Building Bazley's bound for ¹A₁, ³B₂ and ¹B₂ in two electrons on charges 3/2, 3/2 and 1/2 (equilateral triangle, R = 1.25 bohr)

Two electrons move in the continuum around fixed point charges: X(1), X(2) and X(3) form an equilateral triangle of side R, where R = 1.25. In atomic units Ĥ = h₁ + h₂ + 1/r₁₂, with h = −∇²/2 − (3/2)/r_X(1) − (3/2)/r_X(2) − (1/2)/r_X(3). Energies omit the Coulomb energy among the centres, 2·(3/4)/1.25 + (9/4)/1.25 = 3. The point group is C2v, with X(1) at (0, 0.63, −0.15), X(2) at (0, −0.63, −0.15) and X(3) at (0, 0, 0.93). In each of the sectors ¹A₁ (totally symmetric), ³B₂ (transforming like y) and ¹B₂, the levels are E₀ ≤ E₁ ≤ …, with each multiplet counted once. Which configurations carry the lower bound on E₀?

Bounds are rounded outwards (lower ones down, upper ones up). Gaps and percentages come from the printed numbers.

The states of h below −0.29 are counted by the eigenvalues above 1 of its Birman–Schwinger kernel. Expanding that in 1518 Sturmians, with a bound on the rest, shows that eigenvalue number 31 is at most 0.944, so there are only 30: 13×a₁ + 7×b₂ + 7×b₁ + 3×a₂. Gaussian orbitals |i⟩ approximate those, and 4×a₁ + 2×b₂ + 2×b₁ + a₂ more, marked °, allow for correlation. Bounds on their residuals prove h ≥ Σ eᵢ|i⟩⟨i| − 0.29(1 − P), where P projects on all 39. These are the main ones used below, with their radius about the centre of charge, their mean inverse distance from each kind of centre (which shows where they sit) and their e:

orbital | √⟨r²⟩ | ⟨1/r_X(1)⟩ | ⟨1/r_X(3)⟩ | e
1a₁ | 0.978 | 1.33 | 0.90 | −2.9857
1b₂ | 1.39 | 1.14 | 0.68 | −1.8158
2a₁ | 1.79 | 0.67 | 0.92 | −1.3757
3a₁ | 2.7 | 0.51 | 0.44 | −1.0378
2b₂ | 3.5 | 0.43 | 0.37 | −0.7419
4a₁ | 3.0 | 0.44 | 0.43 | −0.7210
3b₂ | 3.3 | 0.40 | 0.38 | −0.6913
7a₁ | 5.3 | 0.27 | 0.24 | −0.5214
4b₂ | 6.5 | 0.23 | 0.21 | −0.4060
8a₁ | 6.1 | 0.24 | 0.23 | −0.4000
13a₁ | 8.9 | 0.17 | 0.15 | −0.3127
14a₁° | 3.0 | 0.81 | 0.92 | −0.0988
9b₂° | 2.9 | 1.25 | 0.60 | −0.0448
17a₁° | 3.5 | 0.96 | 0.61 | 0.0626

Without repulsion a configuration has its bare energy, the sum of its e. A state with an electron outside P is only known to lie above −2.9857 − 0.29 = −3.2757, a ceiling on every bound from these orbitals. Bazley's projection restores part of the repulsion: by Cauchy–Schwarz, 1/r₁₂ is at least the operator that is (Q r₁₂ Q)⁻¹ on a set Q of configurations and 0 elsewhere, so that replacement lowers every level. A bound is set either by an eigenvalue of the matrix inside Q or by something left outside. Q starts from the lowest configuration. Each later step adds the lowest one outside if that holds the bound down, and otherwise the one that gains most at that step. The first few give a certificate: with their bare energies D on a diagonal and a rounded matrix M ≥ Q r₁₂ Q, completing squares in D + M⁻¹ − x leaves as many negative ones as there are eigenvalues below x. That is done with the exact M⁻¹ and shown rounded, without terms under 0.0005, and rounding M and x can leave it a little below the table's row for the same configurations. The conclusions use each table's last row, and not these short certificates.

¹A₁ has 17·18/2 (a₁⊗a₁) + 9·10/2 (b₂⊗b₂) + 9·10/2 (b₁⊗b₁) + 4·5/2 (a₂⊗a₂) = 253 configurations. From above, 256 correlated Gaussians give −5.0221, which leaves 0.9493 to recover from bare (1a₁)².

added to Q | its bare energy | bound set by | E₀ ≥ | recovered
(1a₁)² | −2.9857 − 2.9857 = −5.9714 | Q's matrix | −5.1748 | 83.9%
1a₁ 3a₁ | −2.9857 − 1.0378 = −4.0235 | Q's matrix | −5.1554 | 86.0%
(1b₂)² | −1.8158 − 1.8158 = −3.6316 | Q's matrix | −5.1378 | 87.8%
1a₁ 17a₁° | −2.9857 + 0.0626 = −2.9231 | Q's matrix | −5.1269 | 89.0%
1a₁ 7a₁ | −2.9857 − 0.5214 = −3.5071 | Q's matrix | −5.1190 | 89.8%
1a₁ 13a₁ | −2.9857 − 0.3127 = −3.2984 | Q's matrix | −5.1110 | 90.6%
1b₂ 9b₂° | −1.8158 − 0.0448 = −1.8606 | Q's matrix | −5.1076 | 91.0%
all 253 |  | Q's matrix | −5.0633 | 95.7%

For the first three, with x = −5.14:

rows of M | rows of M⁻¹, to four decimals | diagonal of D + M⁻¹ − x
1.257  −0.325  −0.267 | 0.8455  0.0960  0.1185 | 0.0141
−0.325  2.644  0.176 | 0.0960  0.3917  −0.0246 | 1.5082
−0.267  0.176  1.763 | 0.1185  −0.0246  0.5876 | 2.0960

The quadratic form is about 2.096(v₃ + 0.057v₁ − 0.012v₂)² + 1.508(v₂ + 0.065v₁)² + 0.0011v₁². Outside Q nothing is below 1a₁ 2a₁ at −4.3614, so E₀ ≥ −5.14, against the table's −5.1378.

³B₂ has 17·9 (a₁⊗b₂) + 9·4 (b₁⊗a₂) = 189 configurations. From above, 256 correlated Gaussians give −4.1897, which leaves 0.6118 to recover from bare 1a₁ 1b₂.

added to Q | its bare energy | bound set by | E₀ ≥ | recovered
1a₁ 1b₂ | −2.9857 − 1.8158 = −4.8015 | Q's matrix | −4.2494 | 90.2%
1b₂ 3a₁ | −1.8158 − 1.0378 = −2.8536 | Q's matrix | −4.2408 | 91.6%
1a₁ 2b₂ | −2.9857 − 0.7419 = −3.7276 | Q's matrix | −4.2362 | 92.4%
1a₁ 9b₂° | −2.9857 − 0.0448 = −3.0305 | Q's matrix | −4.2318 | 93.1%
1b₂ 17a₁° | −1.8158 + 0.0626 = −1.7532 | Q's matrix | −4.2290 | 93.6%
1b₂ 7a₁ | −1.8158 − 0.5214 = −2.3372 | Q's matrix | −4.2264 | 94.0%
1a₁ 4b₂ | −2.9857 − 0.4060 = −3.3917 | Q's matrix | −4.2241 | 94.4%
all 189 |  | Q's matrix | −4.1993 | 98.4%

For the first three, with x = −4.237:

rows of M | rows of M⁻¹, to four decimals | diagonal of D + M⁻¹ − x
1.812  −0.317  −0.301 | 0.5698  0.0583  0.0463 | 0.0053
−0.317  2.904  0.247 | 0.0583  0.3525  −0.0205 | 1.7359
−0.301  0.247  3.390 | 0.0463  −0.0205  0.3006 | 0.8100

The quadratic form is about 1.736(v₂ + 0.034v₁ − 0.012v₃)² + 0.810(v₃ + 0.058v₁)² + 0.0006v₁². Outside Q nothing is below 1a₁ 3b₂ at −3.6770, so E₀ ≥ −4.237, against the table's −4.2362.

¹B₂ has 17·9 (a₁⊗b₂) + 9·4 (b₁⊗a₂) = 189 configurations. From above, 256 correlated Gaussians give −3.8848, which leaves 0.9167 to recover from bare 1a₁ 1b₂.

added to Q | its bare energy | bound set by | E₀ ≥ | recovered
1a₁ 1b₂ | −2.9857 − 1.8158 = −4.8015 | Q's matrix | −4.0191 | 85.3%
1a₁ 2b₂ | −2.9857 − 0.7419 = −3.7276 | Q's matrix | −4.0062 | 86.8%
1a₁ 9b₂° | −2.9857 − 0.0448 = −3.0305 | Q's matrix | −3.9915 | 88.4%
1a₁ 4b₂ | −2.9857 − 0.4060 = −3.3917 | Q's matrix | −3.9846 | 89.1%
1b₂ 4a₁ | −1.8158 − 0.7210 = −2.5368 | Q's matrix | −3.9806 | 89.5%
1b₂ 14a₁° | −1.8158 − 0.0988 = −1.9146 | Q's matrix | −3.9765 | 90.0%
1b₂ 8a₁ | −1.8158 − 0.4000 = −2.2158 | Q's matrix | −3.9733 | 90.3%
all 189 |  | Q's matrix | −3.9311 | 94.9%

For the first three, with x = −3.993:

rows of M | rows of M⁻¹, to four decimals | diagonal of D + M⁻¹ − x
1.279  −0.380  −0.253 | 0.8369  0.1089  0.1148 | 0.0284
−0.380  3.370  −0.426 | 0.1089  0.3182  0.0725 | 0.5836
−0.253  −0.426  2.249 | 0.1148  0.0725  0.4713 | 1.4338

The quadratic form is about 1.434(v₃ + 0.080v₁ + 0.051v₂)² + 0.580(v₂ + 0.178v₁)² + 0.0009v₁². Outside Q nothing is below 1a₁ 3b₂ at −3.6770, so E₀ ≥ −3.993, against the table's −3.9915.

Taking out of the full Q every configuration with an orbital of one symmetry lowers the bounds by:

orbitals | ¹A₁ | ³B₂ | ¹B₂
a₁ | 0.9081 (to bare (1a₁)²) | 0.6022 (to bare 1a₁ 1b₂) | 0.8704 (to bare 1a₁ 1b₂)
b₂ | 0.0331 | 0.6022 (to bare 1a₁ 1b₂) | 0.8704 (to bare 1a₁ 1b₂)
b₁ | 0.0119 | 0.0027 | 0.0094
a₂ | 0.0010 | 0.0027 | 0.0094

The full bounds took 24 s. In the vector that attains each (uncertified), the slack comes from the projected repulsion and from replacing h by e. Those two parts reach from the unrounded bound up to that vector's own true energy, and so need not add up to the gap to the Gaussians' upper bound. That gap is also given relative to the ionization energy (the ion's ground energy, from a separate trial function, less this level's upper bound: −2.985 + 5.022 = 2.037 for ¹A₁, −2.985 + 4.189 = 1.204 for ³B₂, −2.985 + 3.884 = 0.899 for ¹B₂).

sector | leading weights | true − projected repulsion | ⟨h₁ + h₂⟩ − bare | gap
¹A₁ | (1a₁)² 0.976, 1a₁ 3a₁ 0.010, (1b₂)² 0.0058 | 0.8957 − 0.8511 = 0.0446 | 0.0039 | 0.0412 (2.0%)
³B₂ | 1a₁ 1b₂ 0.985, 1a₁ 2b₂ 0.0068, 1b₂ 3a₁ 0.0022 | 0.5865 − 0.5789 = 0.0076 | 0.0040 | 0.0096 (0.80%)
¹B₂ | 1a₁ 1b₂ 0.917, 1a₁ 2b₂ 0.055, 1a₁ 9b₂° 0.0091 | 0.8098 − 0.7633 = 0.0465 | 0.0163 | 0.0463 (5.2%)